SU(4) electrons at fillings 2/5, 3/5 and 4/3 of the n = 2 Landau level, in an inversion layer

Electrons with four degenerate flavours on the infinite plane are confined to the n = 2 Landau level, with ν particles per flux quantum. Lengths are in magnetic lengths ℓ, and energies in e²/ℓ. The Coulomb law is averaged over a frozen Fang–Howard profile of density ∝ z² exp(−z/0.3). The pair potential v(r) has the transform v̂(k) = (2π/k)(8 + 2.7k + 0.27k²)/(8(1 + 0.3k)³). The level's form factor is F = 1 − x + (1/8)x², with x = k². We bound ε, the least interaction energy per particle less the uniform mean field, over all flavour states, in this projected model.

Bounds are rounded outwards: lower ones and their terms down, and upper ones (the trial states' energies) up. Gaps and percentages come from the printed numbers.

The guiding centres Rⱼ have a structure factor s = ⟨|Σⱼ exp(ik·Rⱼ)|²⟩/N ≥ 0, averaged over angles and without the mean density's peak. Write x = k² and [f] = ∫s f exp(−x/2) dx. A particle has on average aₘ = 2ν − 2(−1)ᵐ + [Lₘ] ≥ 0 partners of relative angular momentum m, with Laguerre's Lₘ(x). Swapping a pair's flavours gives −(−1)ᵐ, so the SU(4) generators' structure factor, also nonnegative, has moments [Lₘ]′ = 15/2 − (5/4)aₘ for even m and −15/2 + (3/4)aₘ for odd m. With U = (1 − x + (1/8)x²)² v̂/(4π), ε = ε₀ + [U]/2, where ε₀ = −½∫U exp(−x/2) dx = −0.273241, rounded down. Since s ≥ 0, any W ≤ U has [W] ≤ [U], and any Y ≥ 0 has [Y] ≥ 0. A certificate is a W whose moment the constraints bound from below. Interval arithmetic proves each inequality for all x > 0.

ν = 2/5.
W = 0.021075L₀ + 0.0124L₂ + 0.0032L₃ + 0.0173L₄ + 0.0036L₅ = 0.057575 − 0.1216x + 0.1618x²/2 − 0.1084x³/6 + 0.0353x⁴/24 − 0.0036x⁵/120 ≤ U
Y = 0.0001L₀ ≥ 0

x | 0.5 | 1.2 | 2.5 | 4 | 7 | 9.6 | 15.4
U | 0.1407 | 0.0001 | 0.0825 | 0.1105 | 0.0011 | 0.4539 | 8.160
W | 0.0148 | −0.0001 | 0.0314 | 0.0551 | 0.0009 | 0.4081 | 8.129
Y | 0.0001 | 0.0001 | 0.0001 | 0.0001 | 0.0001 | 0.0001 | 0.0001

So [W] − [Y]′ = 0.0872 − 0.11515ν + 0.0212a₀ + 0.0124a₂ + 0.0032a₃ + 0.0173a₄ + 0.0036a₅, and ε ≥ −0.27325 + 0.02057 = −0.25268.

ν = 3/5.
W = 0.0154L₀ + 0.0098L₂ + 0.0148L₄ + 0.0024L₅ = 0.0424 − 0.0908x + 0.1226x²/2 − 0.0832x³/6 + 0.0268x⁴/24 − 0.0024x⁵/120 ≤ U

x | 0.5 | 1.2 | 2.5 | 4 | 7.4 | 9.5 | 18.5
U | 0.1407 | 0.0001 | 0.0825 | 0.1105 | 0.0132 | 0.4155 | 19.02
W | 0.0107 | 0.00002 | 0.0235 | 0.0379 | 0.0129 | 0.3709 | 19.00

So [W] = 0.0752 − 0.0848ν + 0.0154a₀ + 0.0098a₂ + 0.0148a₄ + 0.0024a₅, and ε ≥ −0.27325 + 0.01216 = −0.26109.

ν = 4/3. No short certificate was found that gains much.

Upper bounds come from Hartree–Fock states with full flavours and one partly filled. Uniform occupation f of a flavour gives its particles fε₀.

State | ν = 2/5 | ν = 3/5 | ν = 4/3
uniform occupation | −0.1092 | −0.1639 | −0.2277
stripes | −0.2238 (period 6.2) | −0.2403 (period 6.2) | −0.2588 (period 6.2)
triangular Wigner crystal | −0.2123 | −0.2326 (of holes) | −0.2569
triangular crystal of 2-particle bubbles | −0.2255 | −0.2414 (of holes) | −0.2610
triangular crystal of 3-particle bubbles | −0.2281 | −0.2431 (of holes) | −0.2597
triangular crystal of 4-particle bubbles | −0.2186 | −0.2368 (of holes) | −0.2547

Optimized lower bounds follow, first from the pair constraints up to a given m, and last with one group of them left out.

Constraints | ν = 2/5 | ν = 3/5 | ν = 4/3 | Time
s ≥ 0 alone | −0.2733 | −0.2733 | −0.2733 | –
m ≤ 1 | −0.2733 | −0.2733 | −0.2733 | 0.1 s
m ≤ 3 | −0.2733 | −0.2733 | −0.2733 | 0.1 s
m ≤ 5 | −0.2522 | −0.2611 | −0.2733 | 0.2 s
m ≤ 7 | −0.2520 | −0.2611 | −0.2733 | 0.2 s
m ≤ 11 | −0.2518 | −0.2610 | −0.2733 | 0.2 s
m ≤ 15 | −0.2518 | −0.2610 | −0.2733 | 0.2 s
m ≤ 19 | −0.2518 | −0.2610 | −0.2733 | 0.2 s
m ≤ 18 without aₘ ≥ 0 | −0.2733 | −0.2733 | −0.2733 | –
m ≤ 19 without the flavour channel | −0.2518 | −0.2610 | −0.2733 | –

With gaps relative to the best trial energy:
At ν = 2/5, −0.2518 ≤ ε ≤ −0.2281 (10%); at maximal polarization, the pair constraints of the one partly filled flavour give ε ≥ −0.2517.
At ν = 3/5, −0.2610 ≤ ε ≤ −0.2431 (7.4%); at maximal polarization, the pair constraints of the one partly filled flavour give ε ≥ −0.2589.
At ν = 4/3, −0.2733 ≤ ε ≤ −0.2610 (4.7%); at maximal polarization, the pair constraints of the one partly filled flavour give ε ≥ −0.2663.

The first amplitudes at the relaxations' optima are uncertified, and 0 means under 0.0005. They're left out for ν = 4/3.

m | 0 | 1 | 2 | 3 | 4 | 5 | 6 | 7
pseudopotential Vₘ | 0.427 | 0.340 | 0.327 | 0.294 | 0.283 | 0.245 | 0.219 | 0.200
ν = 2/5: aₘ with pair constraints | 0 | 1.75 | 0 | 0 | 0 | 0 | 0 | 3.43
in the best trial state | 0 | 1.54 | 0 | 0.87 | 0 | 1.00 | 0 | 1.50
ν = 3/5: aₘ with pair constraints | 0 | 2.52 | 0 | 1.42 | 0 | 0 | 2.58 | 3.12
in the best trial state | 0 | 2.36 | 0 | 1.91 | 0 | 2.00 | 0 | 2.33